22 particles with the Yukawa repulsion exp(−2r)/r in a periodic 3D cell

22 identical classical particles lie in a periodic cell of volume 22, which is the primitive cell of a bcc lattice. They and their images interact by v(r) = exp(−2r)/r. Enclose e₀, the least value of the energy per particle e.

Bounds are rounded outwards (lower ones down, upper ones up). Gaps come from the printed bounds.

The edges are 3.057, 3.057, 3.057, and the wave exp(2πik·x) with indices (n₁ n₂ n₃) has k² = q/6.232, where q = n₁² + n₂² + n₃² + n₁n₂ + n₁n₃ + n₂n₃. Take Ewald's split v = s + w with s = ∫ exp(−τr²) exp(−1/τ) dτ/√(πτ) over τ > π, and let a hat denote the Fourier transform. Then e = b + ½ Σ s(r) + ½ Σ m ŵ(k). The first sum is over a particle's partners and images, averaged over particles, and the second over k ≠ 0, with m = |Σ exp(2πik·x)|²/484. The constant is b = [ŵ(0) − w(0)]/2 = 0.840122. Both sums are nonnegative, so e₀ ≥ 0.8401.

A Bravais lattice fits if its reciprocal basis has integer indices with determinant ±22. The best found are:
basis | q | first three r (partners) | ½ Σ s | ½ Σ m ŵ | e, at most
(1 0 2) (1 −3 0) (3 −1 −2) | 7, 7, 7 | 1.015 (2), 1.049 (2), 1.12 (2) | 0.022918 | 0.021906 | 0.88495
(3 −1 −1) (1 0 2) (0 3 −1) | 6, 7, 7 | 0.989 (2), 1.04 (2), 1.076 (2) | 0.0255 | 0.0247 | 0.8904
(1 2 −2) (1 0 2) (2 −3 −1) | 5, 7, 9 | 0.949 (2), 1.028 (2), 1.088 (2) | 0.02956 | 0.03055 | 0.9003
(1 −2 −1) (2 1 −3) (2 −2 2) | 5, 7, 8 | 0.918 (2), 1.015 (2), 1.157 (2) | 0.03216 | 0.03171 | 0.9040
The best of 304 numerical descents is lower by 7×10⁻⁵. A particle's nearest partners average 2 at 1.01–1.02, 2 at 1.06, 2 at 1.10, 2 at 1.16, 2 at 1.23 and 2 at 1.32, and its verified energy gives e₀ ≤ 0.88488.

Following Delsarte and Yudin, move a function g(x) = Σ g_k cos(2πk·x)/22 from the first sum to the second. Both stay nonnegative if g lies below s summed over images and g_k ≥ −ŵ(k), and the bound rises by [g₀ − g(0)]/2. Linear programs find g, and Taylor bounds on boxes prove the inequality. Gaps are relative to the 0.0448 between b and the upper bound. Unused waves have g_k = 0, so their ½ Σ m ŵ is dropped, which is listed for the best trial on the same scale. The relaxed (dual) optimum can give an unused wave an impossible m ≤ −0.002, and the first with k² < 5.5 is named.
q up to | waves | lower bound | gap | dropped | violated | seconds
2 | 18 | 0.8461 | 87% | 49% | m(2 0 −1) = −0.23 | 0.2
4 | 54 | 0.8568 | 63% | 49% | m(2 1 −1) = −0.13 | 0.2
7 | 134 | 0.8675 | 39% | 12% | m(3 1 −1) = −0.082 | 0.3
15 | 368 | 0.87956 | 12% | under 0.1% | m(4 0 0) = −0.10 | 0.5
22 | 626 | 0.88010 | 11% | under 0.1% | m(5 2 −2) = −0.059 | 1.3
29 | 958 | 0.88010 | 11% | under 0.1% | m(5 3 −4) = −0.015 | 1.1
So 0.88010 ≤ e₀ ≤ 0.88488.

Some waves of the best certificate, with m averaged over those related by symmetry (uncertified; 0 means zero within the solvers' tolerance):
indices | number | q | k | ŵ | ŵ + g_k | m, relaxed | m, trial
(1 0 0) | 12 | 1 | 0.401 | 0.534 | 0.552 | 0 | 0
(1 1 −1) | 6 | 2 | 0.567 | 0.200 | 0.199 | 0 | 8×10⁻⁵
(2 0 −1) | 24 | 3 | 0.694 | 0.0876 | 0.0791 | 0 | 0
(2 0 0) | 12 | 4 | 0.801 | 0.0415 | 0.0304 | 0 | 0
(2 1 −1) | 24 | 5 | 0.896 | 0.0206 | 0.0111 | 0 | 0
(3 −1 −1) | 8 | 6 | 0.981 | 0.0106 | 0.0021 | 0 | 0
(3 0 −1) | 48 | 7 | 1.060 | 0.00555 | 0 | 0.091 | 0.12
(2 2 −2) | 6 | 8 | 1.133 | 0.00296 | 0 | 0.096 | 0.33
(3 0 0) | 12 | 9 | 1.202 | 0.00160 | 0 | 0.41 | 0
(3 1 −2) | 24 | 9 | 1.202 | 0.00160 | 0 | 0.15 | 0.085
(3 1 −1) | 24 | 10 | 1.267 | 0.000877 | 0 | 0.0061 | 0
(4 1 −2) | 48 | 15 | 1.551 | 4.80×10⁻⁵ | 0.00074 | 0 | 0.042
Over all waves, and from unrounded values, the trial's ½ Σ (ŵ + g_k) m is 36% of the gap, with 16% from (4 1 −2), and its pairs' s − g is the rest.

The infinite fcc crystal has e = 0.88017. That lies within the enclosure, so no frustration is proved.